Certified correlations of a spin-(½, 1, ½, ½) Heisenberg strip with four sites, one square and three hexagons per cell

Each cell n ∈ ℤ has spins aₙ, bₙ, cₙ and dₙ of lengths ½, 1, ½ and ½ (ħ = 1), and

H = Σₙ [2 (aₙ·bₙ + aₙ·aₙ₊₁ + bₙ·bₙ₊₁ + dₙ·cₙ₊₁) + bₙ·dₙ + cₙ·aₙ₊₁].

Bound the mean of O = dₙ·aₙ₊₁, averaged over n, in every ground state, and then other correlations.

Bounds, including those on probabilities, are rounded outwards (lower ones down, upper ones up). Widths and probabilities come from the printed bounds.

The spectrum of O runs from −0.75 to 0.25. A matrix-product state of bond dimension χ = 48 has energy at most U = −6.4002 per cell. A ground state of H is a trial state for H + tΣₙO, so if that operator's energy is at least L(t), then t⟨O⟩ ≥ L(t) − U.

Averaged over translations, any state's density matrix on the consecutive sites b₁, c₁, d₁, a₂, b₂, c₂, d₂, a₃, b₃ (written b₁…b₃) has equal marginals on its first and last five spins. Minimizing the energy over all such matrices, at round values of t picked with hindsight from the optimization below, gives:

t | L(t) | ⟨O⟩
−10 | −7.793 | ≤ 0.140
−5 | −6.933 | ≤ 0.107
−2 | −6.731 | ≤ 0.166
2 | −7.266 | ≥ −0.433
5 | −8.429 | ≥ −0.406
10 | −11.357 | ≥ −0.496

With t optimized for each side, and shown rounded, the interval closes as follows. A longer cluster gave a lower L(0) and is left out. Each row rests on separate certificates, which are not printed. Widths are fractions of the operator's spectral range.

best cluster tried of each length, by L(0) | L(0) | best t (lower, upper) | ⟨O⟩ | width | time
d₁…b₃ | −7.758 | 6.38, −15.2 | −0.566 to 0.226 | 79% | 0.1 s
a₁…d₂ | −7.758 | 6.39, −15.1 | −0.566 to 0.226 | 79% | 0.2 s
b₁…b₃ | −6.858 | 3.5, −4.42 | −0.392 to 0.106 | 50% | 0.8 s

Without any U, b₁…b₃ allows −0.75 to 0.25; with U = −4.74999 (χ = 1), −0.661 to 0.25; with U = −5.509 (χ = 2), −0.570 to 0.225; with U = −6.029 (χ = 4), −0.480 to 0.172; with U = −6.306 (χ = 8), −0.417 to 0.126.

The same method bounds other means. The last two columns, from the density matrix that gives L(0) and from the trial state, are uncertified.

operator | spectral range | proved on b₁…b₃ | width | at L(0) | trial state
aₙ·bₙ | 1.5 | −0.925 to −0.107 | 55% | −0.563 | −0.688
aₙ·aₙ₊₁ | 1 | −0.740 to −0.161 | 58% | −0.517 | −0.332
bₙ·bₙ₊₁ | 3 | −1.495 to −1.071 | 14% | −1.402 | −1.249
bₙ·dₙ | 1.5 | −0.801 to 0.140 | 63% | −0.367 | −0.349
cₙ·aₙ₊₁ | 1 | −0.483 to 0.109 | 59% | −0.177 | −0.179
dₙ·cₙ₊₁ | 1 | −0.75 to −0.333 | 42% | −0.674 | −0.667
bₙ·cₙ | 1.5 | −0.713 to 0.179 | 59% | −0.296 | −0.271
cₙ·dₙ | 1 | −0.380 to 0.25 | 63% | 0.080 | 0.076
dₙ·aₙ₊₁ | 1 | −0.392 to 0.106 | 50% | −0.130 | −0.133

These averages over n have consequences. The spins aₙ and bₙ add up to ½ with mean probability 40.4 to 95.0%. The spins bₙ and bₙ₊₁ are entangled for at least some n, as −1.071 < −1, the limit for separable states. The spins bₙ and dₙ add up to ½ with mean probability 24.0 to 86.8%. The spins dₙ and cₙ₊₁ are entangled for at least some n, as −0.333 < −0.25, and form a singlet with mean probability 58.3 to 100.0%. The signs of ⟨bₙ·dₙ⟩, ⟨cₙ·aₙ₊₁⟩, ⟨bₙ·cₙ⟩, ⟨cₙ·dₙ⟩ and ⟨dₙ·aₙ₊₁⟩ stay open.